Three qubits on a triangle with XY exchange, and one mode with transverse coupling

With Pauli matrices X, Y, Z and an untruncated oscillator a, in units of a's quantum,
H = 0.5(Z₁ + Z₂) + Z₃ − 0.5(X₁X₂ + Y₁Y₂ + X₁X₃ + Y₁Y₃ + X₂X₃ + Y₂Y₃) + a†a + 0.4X₂(a + a†).
Bound the ground energy E from below, by sums of squares and by constraints on the ground state's moments.

Bounds are rounded outwards (lower ones down, upper ones up). Gaps and percentages come from the printed numbers.

H is real and commutes with Z₁Z₂Z₃(−1)^(a†a). A Ritz state with up to 6 quanta gives E ≤ −2.80728261, which is S ≈ 0.0752 below the uncoupled level at −2.7321. Dropping the square A†A with A = 0.4X₂ + a leaves −0.16 + 0.5(Z₁ + Z₂) + Z₃ − 0.5(X₁X₂ + Y₁Y₂ + X₁X₃ + Y₁Y₃ + X₂X₃ + Y₂Y₃), so E ≥ −2.8921, a gap of 1.1 S.

Any other squares A†A may be dropped too, if what remains acts on the qubits alone. Letting A combine a, a† and qubit operators of the same symmetry gives −2.8101, closing 97% of that gap. Further terms in A, the best pair first, with the runners-up in brackets:
Z₁Z₂Z₃a and Z₁Z₂Z₃a†: −2.80739, 99.9% closed (in their place, the pair with Y₁Y₂Z₃a would reach about −2.80741 and that with Z₁Y₂Y₃a −2.80772).

Pruned and rounded, such a certificate is H = R + Σ Qᵢⱼvᵢ†vⱼ, with Q positive semidefinite and given by its lower triangle:
v = (X₂, iY₁Z₂, Z₂X₃, iZ₂Y₃, iX₁Y₂X₃, iY₁Z₂Z₃, a, a†),
Q = [0.381; 0.066, 0.014; 0.065, 0.015, 0.02; −0.108, −0.021, −0.024, 0.035; −0.198, −0.038, −0.044, 0.063, 0.116; 0.244, 0.047, 0.054, −0.077, −0.142, 0.177; 0.299, 0.021, −0.026, −0.034, −0.063, 0.077, 0.964; 0.101, 0.021, 0.026, −0.034, −0.063, 0.077, 0, 0.036].
Expanding reproduces H's terms with oscillators, here up to adjoints:
X₂a: 0.299 + 0.101 = 0.4
a†a: 0.964 + 0.036 = 1
iY₁Z₂a: −0.021 + 0.021 = 0
Z₂X₃a: −0.026 + 0.026 = 0
iZ₂Y₃a: 0.034 − 0.034 = 0
iX₁Y₂X₃a: 0.063 − 0.063 = 0
iY₁Z₂Z₃a: −0.077 + 0.077 = 0
What remains is R = −0.779 + 0.5(Z₁ + Z₂) + 0.858Z₃ − 0.412X₁X₂ − 0.632Y₁Y₂ − 0.5(X₁X₃ + X₂X₃) − 0.566Y₁Y₃ − 0.284Y₂Y₃ + 0.126X₁X₂Z₃ − 0.396X₁Z₂X₃ − 0.488Y₁Y₂Z₃ − 0.076Z₁X₂X₃, whose lowest eigenvalue gives E ≥ −2.82. This short version closes 85% of the first gap.

Allowing every A that is linear in the oscillator is the same as minimizing ⟨H⟩ over moments of degree 2 with all ⟨A†A⟩ ≥ 0, and gives −2.80728262. An eigenstate also has ⟨[H, O]⟩ = 0.
A ground state has ⟨O†[H, O]⟩ ≥ 0 as well, since O cannot lower its energy. One case limits the fourth moment:
O = a²: ⟨0.8X₂a†²a + 2a†²a²⟩ ≤ 0.

With O running over the products whose commutator fits the degree, and ⟨Oᵢ†[H, Oⱼ]⟩ a positive matrix, these constraints leave the bound at −2.80728262, a gap of 1.3e-7 S, both at degree 2 (103 moments, 0.3 s) and at degree 4 (251 moments, 3 s). The solver's residuals are bounded with the ground state's ‖aᵏψ‖ ≤ 0.4ᵏ, which follows from taking those powers for O. Maximizing ⟨H⟩ under all the constraints gives E ≤ −2.8072825 with no trial state.

With ⟨H⟩ held below the Ritz bound, the squares and commutators of degree 4, with the limits on fourth moments, enclose these moments of the equal mixture of ground states:
moment | optimum with squares of degree 2 (uncertified) | proved
⟨Z₁⟩ | −0.228 | [−0.2278, −0.2277]
⟨Z₂⟩ | −0.202 | [−0.2016, −0.2015]
⟨Z₃⟩ | −0.585 | [−0.5855, −0.5854]
⟨X₁X₂⟩ | 0.797 | [0.7970, 0.7971]
⟨Y₁Y₂⟩ | 0.735 | [0.7346, 0.7347]
⟨X₁X₃⟩ | 0.577 | [0.5773, 0.5774]
⟨Y₁Y₃⟩ | 0.549 | [0.5492, 0.5493]
⟨X₂X₃⟩ | 0.588 | [0.5878, 0.5879]
⟨Y₂Y₃⟩ | 0.540 | [0.5404, 0.5405]